Thermal correlation of the spin-½ transverse-field Ising antiferromagnet on the Lieb lattice at T = 4

The infinite Lieb lattice has sites A, B and C in each cell (x,y). The bonds are A–B, A–B(−1,0), A–C, A–C(0,−1) and their translates, where a bare letter means cell 0. Each site has Pauli matrices X, Y, Z, and H is the sum of XᵢXⱼ over bonds and −2 Zᵢ over sites. Bound ⟨X₁X₂⟩, where spin 1 is on A and spin 2 is on B, in any equilibrium state at temperature T = 4 that has all of H's symmetries.

Bounds are rounded outwards (lower ones down, upper ones up), unless marked "about". Gaps come from the printed numbers.

In equilibrium no local operator a can lower the free energy, which gives the energy–entropy balance ⟨a†[H,a]⟩/T ≥ ⟨a†a⟩ ln(⟨a†a⟩/⟨aa†⟩). The right side is convex, and so at least its tangent (1 + t)⟨a†a⟩ − c⟨aa†⟩ whenever c ≥ eᵗ.

Number the nearby sites 3 = B(−1,0), 4 = C, 5 = C(0,−1), 6 = A(1,0). Then [H, X₁] = −4iY₁ and [H, Z₁] = −2iY₁X₂ − 2iY₁X₃ − 2iY₁X₄ − 2iY₁X₅, and so on. Symmetry, with complex conjugation, reduces the averages needed below to m₁ = ⟨X₁X₂⟩, m₂ = ⟨Z₂⟩, m₃ = ⟨Z₁⟩, m₄ = ⟨X₁X₆⟩, m₅ = ⟨Y₁Y₂⟩ and m₆ = ⟨X₁Z₂X₆⟩. Each inequality is scaled to whole numbers.

For a lower bound:
a = Z₂ − iX₁Y₂ has ⟨a†a⟩ = 2 − 2m₁, ⟨aa†⟩ = 2 + 2m₁ and ⟨a†[H,a]⟩ = 4 − 8m₁ + 4m₂ + 4m₃ + 4m₄, and with t = 3/2, c = 9/2 gives 5 + 12m₁ + m₂ + m₃ + m₄ ≥ 0.
a = X₂ − iY₂ + X₁Z₂ has ⟨a†a⟩ = 3 − 2m₁ + 2m₂, ⟨aa†⟩ = 3 + 2m₁ − 2m₂ and ⟨a†[H,a]⟩ = 12 − 12m₁ + 10m₂ + 4m₃ + 4m₄ − 4m₅ + 2m₆, and with t = 3/2, c = 9/2 gives 18 + 22m₁ − 23m₂ + 2m₃ + 2m₄ − 2m₅ + m₆ ≥ 0.
Added with weights 21, 1, these make 123 + 274m₁ − 2m₂ + 23m₃ + 23m₄ − 2m₅ + m₆ ≥ 0. As no m exceeds 1 in size, m₁ ≥ −87/137, about −0.635.

For an upper bound:
a = Z₁ has ⟨a†a⟩ = 1, ⟨aa†⟩ = 1 and ⟨a†[H,a]⟩ = −8m₁, and with t = 0, c = 1 gives −m₁ ≥ 0.
So m₁ ≤ 0.

Imposing this for every a on k connected sites, at 12 equally spaced t up to ±1.375, with stationarity and positive density matrices on k + 1 sites, is a semidefinite program. Gaps are relative to the size of the last interval's midpoint, −0.230.
k | shapes of k sites | unknown averages | m₁ ≥ | m₁ ≤ | gap | time
1 | 2 | 5 | −0.965 | 0.003 | 421% | 0.1 s
2 | 1 | 29 | −0.430 | −0.102 | 143% | 0.1 s
3 | 3 | 125 | −0.301 | −0.159 | 62% | 3 s

At k = 3, the range is [−0.757, 0.757] without the balance inequalities, [−0.591, −0.157] with only the negative t, [−0.306, −0.128] with only the positive t, and [−0.311, −0.154] with four t up to ±1.125. Leaving out stationarity gives [−0.332, −0.138]. At other temperatures, with the t spaced to suit, it is [−0.066, −0.058] at T = 16, [−0.140, −0.104] at T = 8, [−0.498, −0.186] at T = 2 and [−0.551, −0.181] at T = 1.